Two atoms in a one-dimensional trap with a point barrier

Atoms A and B of masses 1 and 6 move on a continuous line, each in a harmonic trap with ħ = ω = 1, at whose centre sits a fixed point barrier C. Pairs repel by gδ(x − x′), with g(AB) = 1, g(AC) = 0.5 and g(BC) = 5. E is the lowest level of odd parity.

Bounds are rounded outwards (lower ones down, upper ones up). Gaps come from the printed numbers.

In mass-scaled coordinates this is a plane oscillator, where a pair of reduced mass μ makes a δ line of strength γ = g√μ: 1√(6/7) = 0.92582 for AB, 0.5√1 = 0.50000 for AC and 5√6 = 12.247 for BC. Each ordering fills a wedge of angle φ, with cos²φ = (6/7) × 1/1² = 6/7 (22.208°) for BAC, cos²φ = (6/7) × 6/6² = 1/7 (67.792°) for ABC and φ = 90° for ACB. Free levels are 2, 2, 4, 4, 4, 4, 6, 6, …, and hard cores on all three pairs give 1 + 180°/90.000° in ACB, so 2 ≤ E ≤ 3.

In the free states with (1, 0) and (0, 1) quanta along and across AB, √π V = 0.92582 × [[1, 0], [0, 0]] + 0.50000 × [[6/7, 0.3499], [0.3499, 1/7]] + 12.247 × [[1/7, −0.3499], [−0.3499, 6/7]] ≈ [[3.104, −4.110], [−4.110, 10.569]], with eigenvalues 1.285 and 12.388, so first order estimates 2 + 1.285/√π = 2.725.

Weinstein weakens each line by letting it act on only n Hermite modes. With G their free resolvent, each negative eigenvalue of 1/γ + G(ε) is a level lifted above ε. Take ε = 2.47 and the mode x exp(−x²/2), which leaves 0.97 for the motion across. On one line G = Γ(−0.235)/2Γ(0.265) = −0.7526. Between lines whose directions differ by θ, √π G = Σⱼ C(2j, j) 4⁻ʲ cos²ʲ⁻¹θ (cos²θ − 2j sin²θ)/(2j + 2 − ε):
AB and AC, θ = 22.208°: √(6/7) × [−1/0.47 + (2/7)/1.53 + (9/98)/3.53 − (135/2744)/7.53 + …], so the whole series gives G = −1.0366
AB and BC, θ = 67.792°: √(1/7) × [−1/0.47 − (11/14)/1.53 − (69/392)/3.53 − (25/784)/5.53 − 0.00535/7.53 + …], so G = −0.5753
AC and BC, θ = 180° − 90.000°: G = 0 at a right angle.
On AB, AC and BC, 1/γ + G = [[1.0801 − 0.7526, −1.0366, −0.5753], [−1.0366, 2.0000 − 0.7526, 0], [−0.5753, 0, 0.0816 − 0.7526]], with eigenvalues −1.04, −0.017 and 1.96. Of two free levels under 2.47, none can stay, so E ≥ 2.47. At 2.52, [[0.451, −0.926, −0.535], [−0.926, 1.371, 0], [−0.535, 0, −0.548]] lifts one of two, too few.

Rayleigh–Ritz with polynomials in each wedge's polar coordinates gives upper bounds. Gaps are relative to the shift from 2, about 0.477.
n | trial functions | lower | upper | gap | time
1 | 6 | 2.474 | 2.545 | 15% | 0.14 s
2 | 18 | 2.4765 | 2.4792 | 0.57% | 0.18 s
4 | 60 | 2.476833 | 2.476929 | 0.020% | 0.25 s
8 | 126 | 2.476896 | 2.476914 | 0.0038% | 0.43 s
16 | 270 | 2.4769091 | 2.4769127 | 0.00075% | 1.1 s
32 | 432 | 2.47691189 | 2.47691263 | 0.00016% | 4.0 s
So 2.47691189 ≤ E ≤ 2.47691263. Eight modes give 2.233 without AB (whose trial ⟨V⟩ is 0.125), 2.283 without AC (whose trial ⟨V⟩ is 0.151) and 2.022 without BC (whose trial ⟨V⟩ is 0.007).

The same methods enclose the other low levels of this symmetry.
level | free | bounds (lower at n = 8) | all cores hard
second | 2 | [3.094895, 3.094925] | 1 + 180°/67.792° ≈ 3.655 in ABC
third | 4 | [4.216128, 4.216135] | 3 + 180°/90.000° ≈ 5.000 in ACB
fourth | 4 | [4.444900, 4.444942] | 1 + 360°/90.000° ≈ 5.000 in ACB
fifth | 4 | [5.045756, 5.045855] | 3 + 180°/67.792° ≈ 5.655 in ABC
sixth | 4 | [5.174426, 5.174435] | 1 + 360°/67.792° ≈ 6.310 in ABC

Scaling all couplings:
g(AB), g(AC), g(BC) | lower at n = 16 | upper
0.1, 0.05, 0.5 | 2.0695187 | 2.0695188
0.5, 0.25, 2.5 | 2.2937610 | 2.2937621
2, 1, 10 | 2.6625992 | 2.6626066
10, 5, 50 | 2.903609 | 2.903621